Enclosing the natural occupation numbers of ClBO

ClBO is linear, in the order Cl–B–O along z. It has Cl–B = 1.69 Å and B–O = 1.21 Å. Ĥ is the Coulomb Hamiltonian of 16 electrons (14 more are frozen) in 11 orbitals: 6σ² 7σ² 8σ² 9σ² 2π⁴ 3π⁴ of Hartree–Fock (RHF) in cc-pVDZ, and the lowest 3 of the 4 virtual combinations closest to the STO-3G space. Its rounded integrals define a finite-basis problem, not the continuum one. Energies are in mEh, with totals counted from E(RHF) = −559.139 Eh. The Fock levels are 6σ −1334 (72% on O), 7σ −1180 (84% on Cl), 8σ −679 (64% on Cl), 9σ −624 (78% on O), 2π −567 (56% on Cl), 3π −496 (54% on O), 4π 287 (72% on B) and 10σ 306 (62% on B). Percentages are uncertified weights of orbitals on atoms and, below, of vectors in excitations i → a of the RHF determinant (only the largest are listed).

ψ is the lowest of 2377 ¹A₁ states (in C₂v), and n₁ ≥ … ≥ n₁₁ are the eigenvalues of its spin-summed one-electron density matrix. Given sharp floors L under its energy and β under the next level, bound them from the energies E and occupations of trial states φ: configuration interaction truncated by excitation rank. Bounds are rounded outwards. Widths are taken from the printed bounds; other table entries, intermediate steps and diagnostics use unrounded values.

As an exception, sums of occupations come from their rounded bounds. The margin (±) from Weyl's inequality is rounded up.

The second ¹A₁ level (78% 3π → 4π), rounded down, is β = 300. A verified Cholesky factorization of Ĥ − β plus a rank-one term proves that only ψ lies below it (this step needs the whole matrix, and is not timed below). A converged Temple bound gives L ≈ −77.460. By Eckart, the angle between φ and ψ has sin²θ ≤ (E − L)/(β − L). Half of any orbital's occupation is a probability, sin²α, and no measurement separates two states by more than their angle, so α moves by at most θ. By min–max this holds for each n_k.

CISDT lies 1.4906 above L, so θ ≤ arcsin √(1.4906/377.460) ≈ 0.06289. Its n₉ = 0.0441 has α = 0.1490, so ψ's lies between 2 sin²(0.1490 − θ) and 2 sin²(0.1490 + θ), in [0.014, 0.089]. Its n₈ = 1.9607 has α = 1.4301, so ψ's lies between 2 sin²(1.4301 − θ) and 2 sin²(1.4301 + θ), in [1.918, 1.988]. Weyl's inequality with the trace distance gives only n₉ = 0.0441 ± 0.126, which does not even prove it positive. The last column divides by the uncertified true n₉ = 0.0460.
φ | dimension | ms to find φ | E − L | θ ≤ | true θ (uncertified) | n₈ of φ | of ψ | n₉ of φ | of ψ | width/n₉
RHF | 1 | <0.1 | 77.5 | 0.471 | 0.24 | 2 | [1.589, 2] | 0 | [0, 0.411] | 8.9
CISD | 97 | 1 | 6.25 | 0.130 | 0.055 | 1.9677 | [1.871, 2] | 0.0362 | [0, 0.137] | 3.0
CISDT | 449 | 19 | 1.49 | 0.0629 | 0.025 | 1.9607 | [1.918, 1.988] | 0.0441 | [0.014, 0.089] | 1.6
CISDTQ | 1281 | 360 | 0.148 | 0.0198 | 0.0064 | 1.9594 | [1.947, 1.970] | 0.0457 | [0.034, 0.059] | 0.54
CISDTQ5 | 2049 | 1900 | 0.00562 | 0.00386 | 0.0012 | 1.9591 | [1.9568, 1.9613] | 0.0460 | [0.0436, 0.0484] | 0.10

With CISDTQ5's θ ≤ 0.00386:
occupation | φ's natural orbital | in φ | α | in ψ
n₁ | 88% 7σ | 1.9996 | 1.5568 | [1.99936, 1.99980]
n₂ | 83% 6σ | 1.9992 | 1.5512 | [1.99889, 1.99951]
n₃, n₄ | 65% 2π | 1.9960 | 1.5260 | [1.9952, 1.9967]
n₅ | 84% 9σ | 1.9919 | 1.5072 | [1.9909, 1.9929]
n₆ | 86% 8σ | 1.9841 | 1.4814 | [1.9826, 1.9855]
n₇, n₈ | 65% 3π | 1.9591 | 1.4273 | [1.9568, 1.9613]
n₉, n₁₀ | 100% 4π | 0.0460 | 0.1522 | [0.0436, 0.0484]
n₁₁ | 100% 10σ | 0.0231 | 0.1076 | [0.0214, 0.0248]

The weak occupations, from n₉ on, add up to [0.108, 0.122], while 16 less the others gives [0.106, 0.125]. Between 0.02 and 1.98, a common rule for choosing active orbitals, lie n₇ to n₁₁, and provably no others. Lowering L by 0.1 would widen n₉ to [0.036, 0.057], by 1 to [0.020, 0.082] and by 10 to [0, 0.191].

Varying B–O, with new orbitals, CISDTQ5 gives:
B–O | E − L | β − L | θ ≤ | n₈ of φ | of ψ | n₉ of φ | of ψ
1.10 Å | 0.00481 | 454 | 0.00326 | 1.9653 (2π) | [1.9635, 1.9670] | 0.0390 (4π) | [0.0372, 0.0409]
1.21 Å | 0.00562 | 377 | 0.00386 | 1.9591 (3π) | [1.9568, 1.9613] | 0.0460 (4π) | [0.0436, 0.0484]
1.40 Å | 0.0120 | 278 | 0.00657 | 1.9494 (3π) | [1.9452, 1.9535] | 0.0572 (4π) | [0.0528, 0.0617]
1.60 Å | 0.0226 | 208 | 0.0105 | 1.9443 (3π) | [1.937, 1.952] | 0.0642 (4π) | [0.057, 0.072]
1.90 Å | 0.00577 | 145 | 0.00630 | 1.9079 (9σ) | [1.902, 1.914] | 0.0911 (10σ) | [0.085, 0.097]

So n₉ rises at each step up to 1.40 Å.